Quantum bond vibrations in a C₁₃H₁₁⁺ skeleton with one six-membered ring and one seven-membered ring

In a Su–Schrieffer–Heeger model without Coulomb terms, 12 π electrons in all, each of spin ½, move on 13 carbon atoms, bonded along 1–2–3–4–5–6–7–8–9–10–11–12–13–7, 3–8. The one-electron matrix h has −t on each of the 14 bonds, and each t is the coordinate of its own untruncated oscillator, with the potential (t − 1)²/κ and the quantum ω. In units of an unstrained bond's hopping, κ = 0.6 and ω = 0.1. Enclose the ground energy E, counted from the free oscillators' zero-point energy.

Bounds are rounded outwards (lower ones down, upper ones up), and both terms of a bond's energy are rounded so as to lower it. The tables' gaps come from the printed numbers.

At t = 1, det(x + h) = x¹³ − 14x¹¹ + 73x⁹ − 180x⁷ − 2x⁶ + 217x⁵ + 10x⁴ − 117x³ − 14x² + 21x + 4. The occupied Hückel levels are −2.355, −1.774, −1.530, −1.189, −1.128, −0.601, which before rounding give −17.153. A Lewis structure that doubles 2–3, 4–5, 6–7, 8–9, 10–11, 12–13, at t = 1.6, gives E ≤ −6·2.6 = −15.6.

At any geometry the electrons' energy is at least −tr|X| − μ, with X = h − μ, and tr|X| ≤ tr(A + XA⁻¹X)/2 for every matrix A > 0. That is quadratic in the t's, so H lies above a set of softened harmonic oscillators. For μ = 0 and a diagonal A, each atom adds −A/2. A bond gains −ct², with c the mean of 1/A on its two atoms, and its ground energy is −c/(1 − κc) + (ω/2)(√(1 − κc) − 1).
A = 2.1, as in McClelland's bound, gives E ≥ −13·1.05 − 14(0.6667 + 0.0078) = −23.093. Better, take A = 1.5 on the one atom with one bond, 2 on the nine atoms with two bonds and 2.4 on the three atoms with three bonds:
one bond of type 1–2: c = 7/12, 1 − κc = 13/20, energy −0.8975 − 0.0097
six bonds of type 2–2: c = 1/2, 1 − κc = 7/10, energy −0.7143 − 0.0082
five bonds of type 2–3: c = 11/24, 1 − κc = 29/40, energy −0.6322 − 0.0075
two bonds of type 3–3: c = 5/12, 1 − κc = 3/4, energy −0.5556 − 0.0067
So E ≥ −(1·1.5 + 9·2 + 3·2.4)/2 − 1·0.9072 − 6·0.7225 − 5·0.6397 − 2·0.5623 = −22.9153.

From above, relaxing the bonds to t = 1 + κp, with p the bond order, moves the levels to −3.16, −2.44, −2.10, −1.67, −1.55, −0.93, at an elastic cost of 3.281. From the unrounded levels, that determinant gives E ≤ −20.419, and mixing in states with one phonon and one electron–hole pair gives E ≤ −20.459 (30 ms). The unrounded levels' HOMO–LUMO gap goes from 0.810 to 1.239. The tables give upper minus lower bound relative to the upper bound's gain over Hückel, here 3.306. The choice A = |X|, with μ at the Fermi level, makes the inequality exact at one geometry. At the relaxed one its diagonal is 1.45, 1.89, 2.08, 1.78, 1.86, 1.78, 2.13, 2.09, 1.75, 1.84, 1.78, 1.84, 1.74. The first two rows are worked above, and each later bound is a separate certificate with a full matrix A.
A | E ≥ | gap
a number | −23.093 | 80%
by number of bonds | −22.9153 | 74%
|X| with every t ≈ 1.37 | −20.705 | 7.4%
|X| at the relaxed geometry | −20.589 | 3.9%
optimized (50 ms) | −20.587 | 3.9%

At the relaxed geometry the comparison potential touches the true one and is convex, so for classical nuclei that geometry is the global minimum (to 10⁻⁶ in energy). The optimized A leaves frequencies of 0.67, 0.68, 0.69, 0.70, 0.72, 0.74, 0.76, 0.77, 0.79, 0.82, 0.83, 0.83, 0.84, 0.86 times ω. Against the determinant it loses 0.168, 1.2% of that in the potential's minimum and 98.8% in zero-point energy, while the phonon admixture gains 0.040. Uncertified:
bonds | Hückel p | relaxed t | mean t in the lower bound
1–2 | 0.90 | 1.56 | 1.55
2–3 | 0.43 | 1.22 | 1.22
3–4 | 0.65 | 1.41 | 1.40
3–8 | 0.51 | 1.30 | 1.30
4–5 | 0.62 | 1.36 | 1.36
5–6 | 0.70 | 1.44 | 1.43
6–7 | 0.56 | 1.33 | 1.33
7–8 | 0.49 | 1.30 | 1.30
7–13 | 0.55 | 1.33 | 1.32
8–9 | 0.57 | 1.34 | 1.34
9–10 | 0.66 | 1.40 | 1.40
10–11 | 0.63 | 1.38 | 1.38
11–12 | 0.63 | 1.37 | 1.37
12–13 | 0.68 | 1.41 | 1.41

one change | range of relaxed t | E ≥, relaxed A | E ≥, optimized A | E ≤ | gap
ω = 0.03 | as above | −20.471 | −20.471 | −20.432 | 1.2%
ω = 0.3 | as above | −20.927 | −20.910 | −20.529 | 11%
ω = 0.5 | as above | −21.265 | −21.220 | −20.588 | 18%
ω = 1 | as above | −22.110 | −21.953 | −20.706 | 35%
κ = 0.1 | 1.04 to 1.09 | −17.729 | −17.729 | −17.704 | 4.5%
κ = 0.2 | 1.08 to 1.18 | −18.303 | −18.303 | −18.255 | 4.4%
κ = 0.3 | 1.12 to 1.27 | −18.876 | −18.876 | −18.806 | 4.2%
κ = 1.2 | 1.38 to 2.14 | −24.006 | −23.999 | −23.775 | 3.4%
κ = 1.5 | 1.44 to 2.43 | −25.717 | −25.706 | −25.438 | 3.2%